Critical couplings of the Gaussian shell of radius 2, from Birman–Schwinger traces

In the continuum in three dimensions, H = −∇² − g v(r) (ħ = 1, mass ½), with v(r) = e^(−(r − 2)²). Bound states with ℓ = 0 appear at couplings g₁ < g₂ < …. Bound the first two from the sums Tₙ = Σⱼ gⱼ⁻ⁿ, then repeat for ℓ = 1 and for ℓ = 2.

Bounds are rounded outwards (lower ones down, upper ones up). Percentages come from the printed numbers.

At zero energy the radial function is f, with f″ + 2f′/r = −g v f and f(0) = 1. It decays when the Jost function D(g) = f(∞) vanishes. Expanding f = Σ(−g)ⁿfₙ gives f₀ = 1 and fₙ₊₁(r) = ∫₀^r s v(s) [1 − s/r] fₙ(s) ds, and these nested integrals were enclosed with piecewise Taylor polynomials in 0.3 s. With D = Σ(−g)ⁿdₙ:

d₁ = ∫ r v dr ≈ 3.545774
d₂ ≈ 1.724904, d₃ ≈ 0.3311731, d₄ ≈ 0.03406913

Decimals are shown rounded, and later steps use unrounded values. D is the determinant Π(1 − g/gⱼ) of a positive kernel, so T₁ = d₁, T₂ = d₁T₁ − 2d₂, and so on by Newton's identities:

T₂ ≈ 12.572516 − 3.449808 ≈ 9.122708
T₃ ≈ 32.347065 − 6.116121 + 0.993519 ≈ 27.22446
T₄ ≈ 96.53181 − 15.73580 + 1.174265 − 0.1362765 ≈ 81.83400

Positivity means Tₙ^(−1/n) < g₁ < Tₙ₋₁/Tₙ. By Bonferroni's inequalities, the first zero of D cut off at order n is a lower bound for odd n and an upper one for even n. A validated node count gives 0.33248509 < g₁ < 0.33248510, and brackets give each printed bound's relative error, from the middle of that interval.

n | Tₙ^(−1/n) | Tₙ₋₁/Tₙ | zero at order n
1 | 0.282 (15%) | none | 0.282 (15%)
2 | 0.3310 (0.45%) | 0.389 (17%) | 0.3375 (1.5%)
3 | 0.332414 (0.021%) | 0.3351 (0.79%) | 0.33232 (0.050%)
4 | 0.3324807 (0.0013%) | 0.33268 (0.059%) | 0.3324886 (0.0011%)

Four traces also define a 2×2 Ritz problem, (T₁ − gT₂)(T₃ − gT₄) = (T₂ − gT₃)², or g² − 7.775667g + 2.475324 = 0. Its roots G₁ ≈ 0.3325662 and G₂ ≈ 7.4431 give g₁ ≤ 0.332567, 2.4 times closer than T₃/T₄, and g₂ ≤ 7.45. Taking G₂⁻⁴ ≈ 0.000326 out of T₄ gives g₁ ≥ 0.3324811, barely above 0.3324807. Taking G₁⁻² ≈ 9.0416 out of T₂ gives g₂ ≥ 3.51, which is 11% below the node count's g₂ ≈ 3.9364.

For ℓ = 1, the kernel is [1 − (s/r)³]/3:
d₁ = ∫ r v dr/3 ≈ 1.181925
d₂ ≈ 0.3838039, d₃ ≈ 0.05743416, d₄ ≈ 0.004931499
T₂ ≈ 1.3969463 − 0.7676079 ≈ 0.6293384
T₃ ≈ 0.7438307 − 0.4536274 + 0.1723025 ≈ 0.4625058
T₄ ≈ 0.5466471 − 0.2415426 + 0.06788286 − 0.01972600 ≈ 0.3532614
Then g² − 15.03751g + 17.90628 = 0, so 1.29713 ≤ g₁ ≤ 1.3039 and, from T₂, 4.93 ≤ g₂ ≤ 13.74.

For ℓ = 2, the kernel is [1 − (s/r)⁵]/5:
d₁ = ∫ r v dr/5 ≈ 0.7091549
d₂ ≈ 0.1712759, d₃ ≈ 0.02085121, d₄ ≈ 0.001528952
T₂ ≈ 0.5029007 − 0.3425518 ≈ 0.1603489
T₃ ≈ 0.11371219 − 0.12146114 + 0.06255363 ≈ 0.05480468
T₄ ≈ 0.03886501 − 0.02746390 + 0.01478674 − 0.006115807 ≈ 0.02007204
Then g² − 25.33452g + 61.18470 = 0, so 2.6568 ≤ g₁ ≤ 2.704 and, from T₂, 6.51 ≤ g₂ ≤ 22.7.

In these two cases node counts give g₁ ≈ 1.29784 and 2.6637, and g₂ ≈ 6.0014 and 8.4502, so g₂/g₁ goes from 11.8 to 4.62 and 3.17. Bargmann's 1/T₁ now falls short of g₁ by 35% and 47%, and T₂^(−1/2) by 2.9% and 6.2%. Since 2.704 < 3.51, the first ℓ = 2 level binds before the second ℓ = 0 level.